The occupation of 11a₁ in bromomethane from density matrices under an energy cap

Bromomethane, H₃CBr, has C–Br in that order along the threefold axis z, and one H in the yz plane. It has C–H = 1.10 Å, C–Br = 1.95 Å and ∠HCBr = 108°. Ĥ is the Coulomb Hamiltonian of 10 electrons (34 more are frozen) in 8 orbitals: 5e⁴ 10a₁² 6e⁴ of Hartree–Fock (RHF) in cc-pVDZ, and the lowest 3 of the 4 virtual combinations closest to the STO-3G space. Its rounded integrals define a finite-basis problem, not the continuum one. Energies are in mEh, with totals counted from E(RHF) = −2612.000 Eh. The Fock levels are 5e −606 (52% on C), 10a₁ −501 (60% on Br), 6e −398 (94% on Br), 11a₁ 284 (57% on C) and 7e 601 (53% on H). Percentages are uncertified weights of orbitals on sets of like atoms and, below, of vectors in excitations i → a of the RHF determinant (only the largest are listed).

ψ is the lowest of 606 ¹A′ states (in Cs), and A is the occupation of 11a₁, the number of electrons in that orbital. Operators are projected on these states. Enclose ⟨A⟩ in ψ by semidefinite programs over the 583 elements of the one- and two-electron density matrices, given the electron number N, the spin S and an upper bound U on the energy. Bounds are rounded outwards. Widths are taken from the printed bounds; other table entries, intermediate steps and diagnostics use unrounded values.

The one-electron matrix of A has the rounded eigenvalues 0 (×7), 1. Filling the unrounded ones from either end with 5 pairs gives A₋ = 0 ≤ A ≤ A₊ = 2. Every state has ⟨O†O⟩ ≥ 0 for O ~ aa (D), a†a† (Q) and a†a (G), and ⟨O†O + OO†⟩ ≥ 0 for aaa (T1) and a†aa (T2). For O ~ a†a that keep its spin and spatial symmetry, the eigenstate ψ also obeys 13 Brillouin equations ⟨[Ĥ, O]⟩ = 0 (B) and, being the lowest, stability, ⟨[O†, [Ĥ, O]]⟩ ≥ 0 (St). So ⟨A⟩ lies between the extremes of A over all density matrices that pass these tests and have ⟨Ĥ⟩ ≤ U; no gap is needed. With U = −41.37, from full CI, verified dual solutions give these intervals, whose widths are in units of 0.0278, the distance from RHF's 0 to the uncertified true 0.0278:
conditions | largest block | seconds | energy ≥ | ⟨A⟩ | width
D and occupations ≤ 2 | 21 | 0.29 | −4021 | [A₋, A₊] | 72
DQ | 21 | 0.58 | −149 | [A₋, 0.51] | 18
DQG | 34 | 1.7 | −45.4 | [0.008, 0.067] | 2.1
DQG + B | 34 | 1.7 | −45.4 | [0.008, 0.067] | 2.1
DQG + T1 + T2 | 260 | 83 | −41.430 | [0.0245, 0.0315] | 0.25
DQG + T1 + T2 + B | 260 | 79 | −41.430 | [0.0245, 0.0315] | 0.25

B removes under 3% of the DQG width. It cannot raise the energy bound, since the relaxed set is closed under orbital rotations. T1 and T2 take the distance from that bound to U from 4.03 to 0.06, for which a square-root law predicts a width of 0.059×√(0.06/4.03) ≈ 0.0072; it is 0.007. Keeping occupations between 0 and 2, DQG + B gives [0.006, 0.083] without D, [0.00, 0.11] without Q and [A₋, 0.51] without G.

On states of this N and S, with the squares O†O sorted by O's spin, the DQG certificates read, with rounded multipliers, A − 0.008 ⪰ 0.00183(U − Ĥ) + squares, whose mean in ψ includes 56% from singlet G, 17% from singlet Q and 11% from singlet D; and 0.067 − A ⪰ 0.00558(U − Ĥ) + squares, whose mean in ψ includes 59% from singlet G, 21% from singlet Q and 6.9% from triplet G. DQG's extreme one-electron density matrices (uncertified) differ most in:
element | of A | at the minimum | in ψ | at the maximum
11a₁ | 1 | 0.009 | 0.028 | 0.067
10a₁ | 0 | 1.991 | 1.973 | 1.937
10a₁–11a₁ | 0 | 0.009 | 0.026 | 0.050
5e–7e | 0 | −0.004 | 8×10⁻⁵ | 0.003
The minimum has |⟨[Ĥ, O]⟩| = 10 for the rotation of 10a₁ into 11a₁, and a violated doublet T2 condition, led by a†(7e) a(5e) a(7e). The maximum has |⟨[Ĥ, O]⟩| = 18 for the rotation of 10a₁ into 11a₁, and a violated doublet T2 condition, led by a†(7e) a(5e) a(7e).

Looser caps give these intervals, beside the extremes over genuine states under the same cap:
cap U | all ¹A′ states (uncertified) | DQG | DQG + B | DQG + B + St
none | – | [A₋, A₊] | [A₋, A₊] | [A₋, A₊]
0 (RHF) | [0.00, 0.20] | [A₋, 0.22] | [A₋, 0.22] | [A₋, 0.22]
−40.3 (CISD) | [0.015, 0.044] | [0.007, 0.073] | [0.007, 0.073] | [0.007, 0.073]
−41.37 (full CI) | [0.0268, 0.0288] | [0.008, 0.067] | [0.008, 0.067] | [0.008, 0.067]